Bounds on the charge dispersion of a superconducting island with Josephson energy −30 cos φ − 4 cos 4φ − cos 6φ

A superconducting island has H = 4(n − g)² + V in units of its charging energy e²/2C, with V = −30 cos φ − 4 cos 4φ − cos 6φ. The phase φ has period 2π, and n = −i d/dφ counts Cooper pairs, with no cut-off. The offset charge is g. V has a local minimum of −35.0 at φ = 0; a local minimum of 25.0 at φ = π; local maxima of 29.0 at φ ≈ ±2.63. Bound the charge dispersion, Δ, which is the ground energy at g = ½ minus that at g = 0.

Bounds, including derived ones, are rounded outwards (lower ones down, upper ones up). The relative width of Δ's interval comes from the printed numbers.

Gauging g away makes ψ periodic at g = 0 and antiperiodic at g = ½. Let E₀ be the lowest periodic level, and E₊ and E₋ the lowest even and odd antiperiodic ones, so that Δ = min(E₊, E₋) − E₀. In z = cos φ, V = −32z⁶ + 16z⁴ + 14z² − 30z − 3. Each of these states has the sign of a known function G, so μₜ = ∫zᵗ Gψ dφ are moments of a positive measure (Handy and Bessis). Write (H − E)Gh = GR, with primes for d/dz. Then ∫GRψ = 0 for h = zᵗ is their recursion, and their Hankel minors are nonnegative.
For E₀, with G = 1 and μ₀ = 1:
  R = (4z² − 4)h″ + 4zh′ + (−32z⁶ + 16z⁴ + 14z² − 30z − 3 − E)h
  −32μₜ₊₆ + 16μₜ₊₄ + 14μₜ₊₂ − 30μₜ₊₁ + [(4t² − 3) − E]μₜ − 4t(t − 1)μₜ₋₂ = 0
  μ₆ = (−3 − E − 30μ₁ + 14μ₂ + 16μ₄)/32
  μ₇ = (μ₁ − Eμ₁ − 30μ₂ + 14μ₃ + 16μ₅)/32
  μ₈ = (−19 − E − 30μ₁ + 40μ₂ − 2Eμ₂ − 60μ₃ + 44μ₄)/64
  μ₄μ₆ − μ₅² = (−3μ₄ − Eμ₄ − 30μ₁μ₄ + 14μ₂μ₄ + 16μ₄² − 32μ₅²)/32 ≥ 0
For E₊, with G = cos(φ/2) and μ₀ = 1:
  R = (4z² − 4)h″ + (8z − 4)h′ + (−32z⁶ + 16z⁴ + 14z² − 30z − 2 − E)h
  −32μₜ₊₆ + 16μₜ₊₄ + 14μₜ₊₂ − 30μₜ₊₁ + [2(2t² + 2t − 1) − E]μₜ − 4tμₜ₋₁ − 4t(t − 1)μₜ₋₂ = 0
  μ₆ = (−2 − E − 30μ₁ + 14μ₂ + 16μ₄)/32
  μ₇ = (−4 + 6μ₁ − Eμ₁ − 30μ₂ + 14μ₃ + 16μ₅)/32
  μ₈ = (−18 − E − 46μ₁ + 58μ₂ − 2Eμ₂ − 60μ₃ + 44μ₄)/64
  μ₄μ₆ − μ₅² = (−2μ₄ − Eμ₄ − 30μ₁μ₄ + 14μ₂μ₄ + 16μ₄² − 32μ₅²)/32 ≥ 0
For E₋, with G = sin(φ/2) and μ₀ = 1:
  R = (4z² − 4)h″ + (8z + 4)h′ + (−32z⁶ + 16z⁴ + 14z² − 30z − 2 − E)h
  −32μₜ₊₆ + 16μₜ₊₄ + 14μₜ₊₂ − 30μₜ₊₁ + [2(2t² + 2t − 1) − E]μₜ + 4tμₜ₋₁ − 4t(t − 1)μₜ₋₂ = 0
  μ₆ = (−2 − E − 30μ₁ + 14μ₂ + 16μ₄)/32
  μ₇ = (4 + 6μ₁ − Eμ₁ − 30μ₂ + 14μ₃ + 16μ₅)/32
  μ₈ = (−18 − E − 14μ₁ + 58μ₂ − 2Eμ₂ − 60μ₃ + 44μ₄)/64
  μ₄μ₆ − μ₅² = (−2μ₄ − Eμ₄ − 30μ₁μ₄ + 14μ₂μ₄ + 16μ₄² − 32μ₅²)/32 ≥ 0

An h with R > 0 contradicts this, and so excludes E. For G = 1 and E = −22.4,
  h = −z⁶ + z⁴ − z³ − 0.5z² − 0.75z − 0.02
  h′ = −6z⁵ + 4z³ − 3z² − z − 0.75
  h″ = −30z⁴ + 12z² − 6z − 1
  R = 32z¹² − 48z¹⁰ + 32z⁹ + 18z⁸ + 38z⁷ − 156.76z⁶ − 56z⁵ + 226.08z⁴ − 50.9z³ − 43.48z² + 7.05z + 3.612
R is positive for −1 < z < 1, with minimum 0.11 at z ≈ 0.928. Here h changes sign at z ≈ −0.0271. Kept only where h < 0, so that hR < 0, the test function is a trial state of energy below E, so E₀ < −22.4.
For G = cos(φ/2) and E = −25,
  h = z⁴ − z³ + 0.6z² + 0.36
  h′ = 4z³ − 3z² + 1.2z
  h″ = 12z² − 6z + 1.2
  R = −32z¹⁰ + 32z⁹ − 3.2z⁸ − 16z⁷ + 12.08z⁶ − 44z⁵ + 147.16z⁴ − 105z³ − 2.76z² + 8.4z + 3.48
R is positive for −1 < z < 1. As h > 0 too, the local energy E + R/h exceeds E, and E₊ > −25 (Barta).
The table has the best bounds found as more moments are used, each with an exactly checked h. Diagonalization guides the search for E.

moments up to | E₀ | E₊ | E₋ | Δ | seconds
z⁶ | [−35.1, 29.2] | [−34.1, 30.4] | [−34.1, 30.2] | ≤ 65.3 | 0.1
z⁸ | [−28.8, −14.6] | [−27.9, −15.8] | [−18.1, −3.5] | ≤ 13 | 0.1
z¹⁰ | [−25.2, −20.3] | [−24.7, −21.0] | [−10.7, −5.0] | ≤ 4.2 | 0.1
z¹² | [−23.62, −22.6] | [−23.46, −22.80] | [−7.7, −6.1] | ≤ 0.82 | 0.1
z¹⁶ | [−23.174, −23.150] | [−23.169, −23.155] | [−6.773, −6.742] | ≤ 0.019 | 0.2
z²⁰ | [−23.16243, −23.16215] | [−23.16234, −23.16218] | [−6.75531, −6.75497] | ≤ 0.00025 | 0.4
z²⁴ | [−23.1622879, −23.1622855] | [−23.1622605, −23.1622592] | [−6.7551223, −6.7551190] | [0.0000250, 0.0000287] | 0.6
z²⁸ | [−23.162286714, −23.162286699] | [−23.1622598775, −23.1622598705] | [−6.755120570, −6.755120551] | [0.0000268215, 0.0000268435] | 0.9

The last interval for Δ has a width of 8.2×10⁻⁴ times its midpoint. At g = ½ the ground state is even about φ = 0 in this gauge, and the first excitation energy lies in [16.4071393005, 16.4071393265].

The same method gives Δ as the capacitance is scaled, with V and the unit of energy kept. The factors 2 and 3 were not tried, as diagonalization gives too small a Δ there.

factor | Δ
0.5 | [0.00345654, 0.00345730]
1 | [0.0000268215, 0.0000268435]